Two electrons and a fixed charge of −0.5 in a trap, lowest ³Pᵉ state: a moment bootstrap for the energy, and which identities to add

Electrons 1 and 2 move around a fixed centre of charge −0.5. Their distances from it are a and b, and from each other u, and ∇ acts on the coordinates of both. A harmonic trap of frequency 0.08 pulls both towards the centre. E is the lowest level with orbital angular momentum 1 and even parity. In atomic units
  H = −∇²/2 + V, with V = 1/(2a) + 1/(2b) + 1/u + 2a²/625 + 2b²/625.
A large variational calculation gives E ≈ 0.716862 (computed). The task is to prove a lower bound without a basis set.

The configurations are |a − b| ≤ u ≤ a + b. The cosines of the triangle's angles at 1, 2 and the centre are c₁ = (a² + u² − b²)/(2au), c₂ = (b² + u² − a²)/(2bu) and c = (a² + b² − u²)/(2ab). The Cartesian coordinates x₁, y₁, x₂, y₂ are measured from the centre. The lowest state with angular momentum 0 about the z axis is unique and has no nodes beyond those that its symmetry forces, so it is χ times a function of a, b and u that is symmetric in a and b, where χ = x₁y₂ − y₁x₂. As ∇²χ = 0, ∇²(χf) = χΔf, where Δf = ∇²f + 2∇χ·∇f/χ. Then
  |∇a|² = 1, |∇b|² = 1, |∇u|² = 2, ∇a·∇b = 0, ∇a·∇u = c₁, ∇b·∇u = c₂, Δa = 4/a, Δb = 4/b, Δu = 8/u.

Let ψ be the lowest state, ⟨X⟩ the mean of X with weight |ψ|², and g = ∇ ln(ψ/χ). For any function f, ⟨f(H − E)⟩ = 0, which after integrating by parts reads
  ⟨f|g|²/2 + f(V − E) − Δf/4⟩ = 0.
For any vector field Y, integrating by parts gives
  ⟨Y·g + div Y/2⟩ = 0,
where div includes the weight |χ|², so that div(h∇v) = ∇h·∇v + hΔv. Here Y and ∇f must stay bounded near the charges, have no jumps, and grow at most like a power, so that no boundary term is left. The bootstrap keeps a few of these identities, forgets that they come from a wave function, and allows any probability distribution of the configuration and of g that satisfies them. The bound is the lowest energy of any allowed distribution. An identity that this distribution already satisfies can't improve it alone. One that it violates may not either, if other distributions tie with it. To prove a bound, add the identities with multipliers, so that f and Y become sums, and κ multiplies the virial theorem, ⟨|g|²/2 − V′/2⟩ = 0, where V′ is the derivative of V with respect to a dilation, which multiplies each term by its degree in length. Completing the square in g gives
  ⟨f(V − E) − κV′/2 − Δf/4 + div Y/2 − |Y|²/(2(f + κ))⟩ ≤ 0, provided that f ≥ 0 and f + κ ≥ 0.
So if the function in these brackets is nowhere negative with E₀ in place of E, then (E − E₀)⟨f⟩ ≥ 0, and E ≥ E₀. “Proved” means that this was verified rigorously for all configurations by Bernstein subdivision. Proved bounds are rounded down, and the gaps and their percentages come from the bounds and E as printed. Limits are for ε → 0⁺, and a vanishing probability can still add to a mean that is large there. The distributions are rounded, so they meet even the kept identities only to within about 3% of their terms.

Each round scans a list of 25 simple identities for single additions, taking each f with its matching Y. It also looks for groups, by adding all the identities up to some degree and, if they gain, dropping the least useful in turn. It sets aside additions that gain too little, are numerically doubtful, or would bring more than 8 new identities or 20 in all. Of the rest it keeps the one with the largest estimate of ln(old gap/new gap)/(n + 1), even if another has a better bound. Here n is the number of identities added, and the gap is to the computed E. Any other additions shown are picked afterwards, and only if their bounds are worse and don't nearly tie. The tests on the distributions also come afterwards, and play no part in the choice.

Start with (1) and (2):
  (1) f = 1: ⟨|g|²⟩/2 + ⟨1/a⟩/2 + ⟨1/b⟩/2 + ⟨1/u⟩ + 2⟨a²⟩/625 + 2⟨b²⟩/625 − E = 0.
  (2) Y = ∇a + ∇b: ⟨∇a·g⟩ + ⟨∇b·g⟩ + 2⟨1/a⟩ + 2⟨1/b⟩ = 0.
With f = 1 and Y = 0.3∇a + 0.3∇b, E ≥ 0.59 is proved, which leaves a gap of 0.13 to the computed E.

Round 1. Some of the candidate identities:
  (3) Y = ∇u: ⟨∇u·g⟩ + 4⟨1/u⟩ = 0.
  (4) The virial theorem, from ⟨[H, G]⟩ = 0 for the generator G of dilations: ⟨|g|²⟩/2 + ⟨1/a⟩/4 + ⟨1/b⟩/4 + ⟨1/u⟩/2 − 2⟨a²⟩/625 − 2⟨b²⟩/625 = 0.
  (5) Y = a∇a + b∇b: ⟨a∇a·g⟩ + ⟨b∇b·g⟩ + 5 = 0.
  (6) f = a + b: ⟨(a + b)|g|²⟩/2 − ⟨1/a⟩ − ⟨1/b⟩ + 1 + ⟨a/b⟩/2 + ⟨a/u⟩ + ⟨b/a⟩/2 + ⟨b/u⟩ + 2⟨a³⟩/625 + 2⟨a²b⟩/625 + 2⟨ab²⟩/625 + 2⟨b³⟩/625 − E⟨a + b⟩ = 0.
  (7) Y = a∇b + b∇a: ⟨b∇a·g⟩ + ⟨a∇b·g⟩ + 2⟨a/b⟩ + 2⟨b/a⟩ = 0.
  (8) Y = u∇u: ⟨u∇u·g⟩ + 5 = 0.
Adding identities to those kept so far would give (computed):
  (3): E ≥ 0.620
  (4): no gain (meaning under about 1% of what is left to gain)
  (3) and (5): E ≥ 0.700
  (5), (6) and (7): E ≥ 0.680
  (8): E ≥ 0.610
  (5): E ≥ 0.671
Keep (3) and (5). With f = 1 and Y = (0.08a − 0.09)∇a + (0.08b − 0.09)∇b − 0.1∇u, E ≥ 0.6997 is proved, which leaves a gap of 0.017.

Round 2. Some of the candidate identities:
  (9) Y = u∇a + u∇b: ⟨u∇a·g⟩ + ⟨u∇b·g⟩ + ⟨c₁ + c₂⟩/2 + 2⟨u/a⟩ + 2⟨u/b⟩ = 0.
Adding identities to those kept so far would give (computed):
  (9): no gain
  (7): no gain
  (4): no gain
  (6) and (8): E ≥ 0.7119
Keep (6) and (8). Leaving one of them out would give, for example (computed):
  (6) alone: E ≥ 0.7091
  (8) alone: no gain
With f = 1 + 0.009a + 0.009b and Y = (0.101a − 0.18)∇a + (0.101b − 0.18)∇b + (0.005u − 0.167)∇u, E ≥ 0.7118 is proved, which leaves a gap of 0.0051.
The allowed distribution with the lowest energy is about this one (computed), which no wave function has:
  probability 0.82 at a = 5.99, b = 5.99, u = 8.43 (89° apart as seen from the centre), with g = −0.384∇a − 0.384∇b + 0.11∇u
  probability 0.18 at a = 12.45, b = 3.75, u = 16.2 (in line on opposite sides of the centre), with g = −0.94∇a − 0.17∇b + 0.075∇u

Round 3. Some of the candidate identities, tested on this distribution with E = 0.7118:
  (10) Y = a²∇a + b²∇b: ⟨a²∇a·g⟩ + ⟨b²∇b·g⟩ + 3⟨a⟩ + 3⟨b⟩ = 0.
    Here the left side is −33.2 − 9.3 + 21.5 + 16.8 ≈ −4.2.
  (4) as above.
    Here the left side is 0.150 + 0.038 + 0.046 + 0.054 − 0.183 − 0.102 ≈ 0.003.
  (11) Y = ab∇u: ⟨ab∇u·g⟩ + 4⟨ab/u⟩ + ⟨ac₂⟩/2 + ⟨bc₁⟩/2 = 0.
    Here the left side is −17.5 + 16.0 + 2.8 + 2.1 ≈ 3.4.
Adding identities to those kept so far would give (computed):
  (10): E ≥ 0.7133
  (4): no gain
  (11): E ≥ 0.7135
Keep (11). With f = 1 + 0.012a + 0.012b and Y = (0.105a − 0.1885)∇a + (0.105b − 0.1885)∇b + (−0.182 + 0.0041u + 0.0006ab)∇u, E ≥ 0.7134 is proved, which leaves a gap of 0.0035.
The allowed distribution with the lowest energy is about this one (computed), which no wave function has:
  probability 0.435 at a = 8.64, b = 4.64, u = 9.6 (87° apart as seen from the centre), with g = −0.62∇a − 0.258∇b + 0.1∇u
  probability 0.42 at a = 5.74, b = 5.61, u = 7.99 (89° apart as seen from the centre), with g = −0.365∇a − 0.353∇b + 0.114∇u
  probability 0.077 at a = 11.55, b = 4.75, u = 16.3 (in line on opposite sides of the centre), with g = −0.857∇a − 0.259∇b + 0.069∇u
  probability 0.036 at a = 10, b = 10, u = 20 (in line on opposite sides of the centre), with g = −0.695∇a − 0.695∇b + 0.032∇u
  probability 0.032 at a = 3.5, b = 3.5, u = 7 (in line on opposite sides of the centre), with g = −0.165∇a − 0.165∇b + 0.135∇u

Round 4. Some of the candidate identities, tested on this distribution with E = 0.7134:
  (12) Y = a∇u + b∇u: ⟨(a + b)∇u·g⟩ + ⟨c₁ + c₂⟩/2 + 4⟨a/u⟩ + 4⟨b/u⟩ = 0.
    Here the left side is −6.15 + 0.73 + 3.13 + 2.25 ≈ −0.04.
  (13) Y = au∇u + bu∇u: ⟨(au + bu)∇u·g⟩ + 5⟨a⟩ + 5⟨b⟩ + ⟨u(c₁ + c₂)⟩/2 = 0.
    Here the left side is −75.1 + 37.7 + 26.1 + 7.3 ≈ −4.0.
  (4) as above.
    Here the left side is 0.150 + 0.036 + 0.049 + 0.054 − 0.194 − 0.091 ≈ 0.004.
Adding identities to those kept so far would give (computed):
  (12): no gain
  (13): E ≥ 0.7145
  (4): no gain
Keep (13). With f = 1 + 0.009a + 0.009b and Y = (0.101a − 0.179)∇a + (0.101b − 0.179)∇b + (−0.215 + 0.0117u + 0.0012ab − 0.0005au − 0.0005bu)∇u, E ≥ 0.7143 is proved, which leaves a gap of 0.0026.
One more round was tried, but did not end in a better proved bound.

With 8 identities, the gap is 2.0% of the first one.